Quantum bond vibrations in an acyclic C₉H₁₁⁺ skeleton

In a Su–Schrieffer–Heeger model without Coulomb terms, 8 π electrons in all, each of spin ½, move on 9 carbon atoms, bonded along 1–2–3–4–5–6–7–8, 6–9. The one-electron matrix h has −t on each of the 8 bonds, and each t is the coordinate of its own untruncated oscillator, with the potential (t − 1)²/κ and the quantum ω. In units of an unstrained bond's hopping, κ = 1 and ω = 0.1. Enclose the ground energy E, counted from the free oscillators' zero-point energy.

Bounds are rounded outwards (lower ones down, upper ones up), and both terms of a bond's energy are rounded so as to lower it. The tables' gaps come from the printed numbers.

At t = 1, det(x + h) = x(x − 1)(x + 1)(x − 2)(x + 2)(x² − x − 1)(x² + x − 1). The occupied Hückel levels are −2.000, −1.618, −1.000, −0.618, which give −10.472. A Lewis structure that doubles 2–3, 4–5, 6–9, 7–8, at t = 2, gives E ≤ −4·3 = −12.

At any geometry the electrons' energy is at least −tr|X| − μ, with X = h − μ, and tr|X| ≤ tr(A + XA⁻¹X)/2 for every matrix A > 0. That is quadratic in the t's, so H lies above a set of softened harmonic oscillators. For μ = 0 and a diagonal A, each atom adds −A/2. A bond gains −ct², with c the mean of 1/A on its two atoms, and its ground energy is −c/(1 − κc) + (ω/2)(√(1 − κc) − 1).
A = 2.3, as in McClelland's bound, gives E ≥ −9·1.15 − 8(0.7693 + 0.0125) = −16.6044. Better, take A = 1.9 on the three atoms with one bond, 2.4 on the five atoms with two bonds and 2.9 on the one atom with three bonds:
two bonds of type 1–2: c = 215/456, 1 − κc = 241/456, energy −0.8922 − 0.0137
one bond of type 1–3: c = 240/551, 1 − κc = 311/551, energy −0.7718 − 0.0125
three bonds of type 2–2: c = 5/12, 1 − κc = 7/12, energy −0.7143 − 0.0119
two bonds of type 2–3: c = 265/696, 1 − κc = 431/696, energy −0.6149 − 0.0107
So E ≥ −(3·1.9 + 5·2.4 + 1·2.9)/2 − 2·0.9059 − 1·0.7843 − 3·0.7262 − 2·0.6256 = −16.3259.

From above, relaxing the bonds to t = 1 + κp, with p the bond order, moves the levels to −3.17, −2.65, −1.84, −1.29, at an elastic cost of 3.751. From the unrounded levels, that determinant gives E ≤ −14.167, and mixing in states with one phonon and one electron–hole pair gives E ≤ −14.200 (20 ms). The unrounded levels' HOMO–LUMO gap goes from 0.618 to 1.289. The tables give upper minus lower bound relative to the upper bound's gain over Hückel, here 3.728. The choice A = |X|, with μ at the Fermi level, makes the inequality exact at one geometry. At the relaxed one its diagonal is 1.73, 2.31, 2.01, 2.23, 1.99, 2.55, 2.25, 1.86, 1.63. The first two rows are worked above, and each later bound is a separate certificate with a full matrix A.
A | E ≥ | gap
a number | −16.6044 | 64%
by number of bonds | −16.3259 | 57%
|X| with every t ≈ 1.65 | no bound: the oscillators are unstable | undefined
|X| at the relaxed geometry | −14.349 | 4.0%
optimized (30 ms) | −14.341 | 3.8%

At the relaxed geometry the comparison potential touches the true one and is convex, so for classical nuclei that geometry is the global minimum (to 10⁻⁶ in energy). The optimized A leaves frequencies of 0.35, 0.41, 0.47, 0.55, 0.65, 0.70, 0.75, 0.78 times ω. Against the determinant it loses 0.174, 3.6% of that in the potential's minimum and 96.4% in zero-point energy, while the phonon admixture gains 0.033. Uncertified:
bonds | Hückel p | relaxed t | mean t in the lower bound
1–2 | 0.81 | 1.86 | 1.85
2–3 | 0.55 | 1.48 | 1.48
3–4 | 0.65 | 1.66 | 1.65
4–5 | 0.67 | 1.68 | 1.67
5–6 | 0.50 | 1.45 | 1.45
6–7 | 0.40 | 1.30 | 1.31
6–9 | 0.75 | 1.82 | 1.80
7–8 | 0.91 | 1.95 | 1.94

one change | range of relaxed t | E ≥, relaxed A | E ≥, optimized A | E ≤ | gap
ω = 0.03 | as above | −14.222 | −14.222 | −14.177 | 1.2%
ω = 0.3 | as above | −14.711 | −14.659 | −14.257 | 11%
ω = 0.5 | as above | −15.074 | −14.953 | −14.305 | 17%
ω = 1 | as above | −15.979 | −15.628 | −14.402 | 31%
κ = 0.1 | 1.04 to 1.09 | −10.860 | −10.860 | −10.840 | 5.4%
κ = 0.2 | 1.08 to 1.18 | −11.246 | −11.246 | −11.210 | 4.9%
κ = 0.3 | 1.11 to 1.28 | −11.633 | −11.632 | −11.581 | 4.6%
κ = 1.2 | 1.34 to 2.15 | unstable | −15.121 | −14.955 | 3.7%
κ = 1.5 | 1.40 to 2.45 | unstable | −16.300 | −16.094 | 3.7%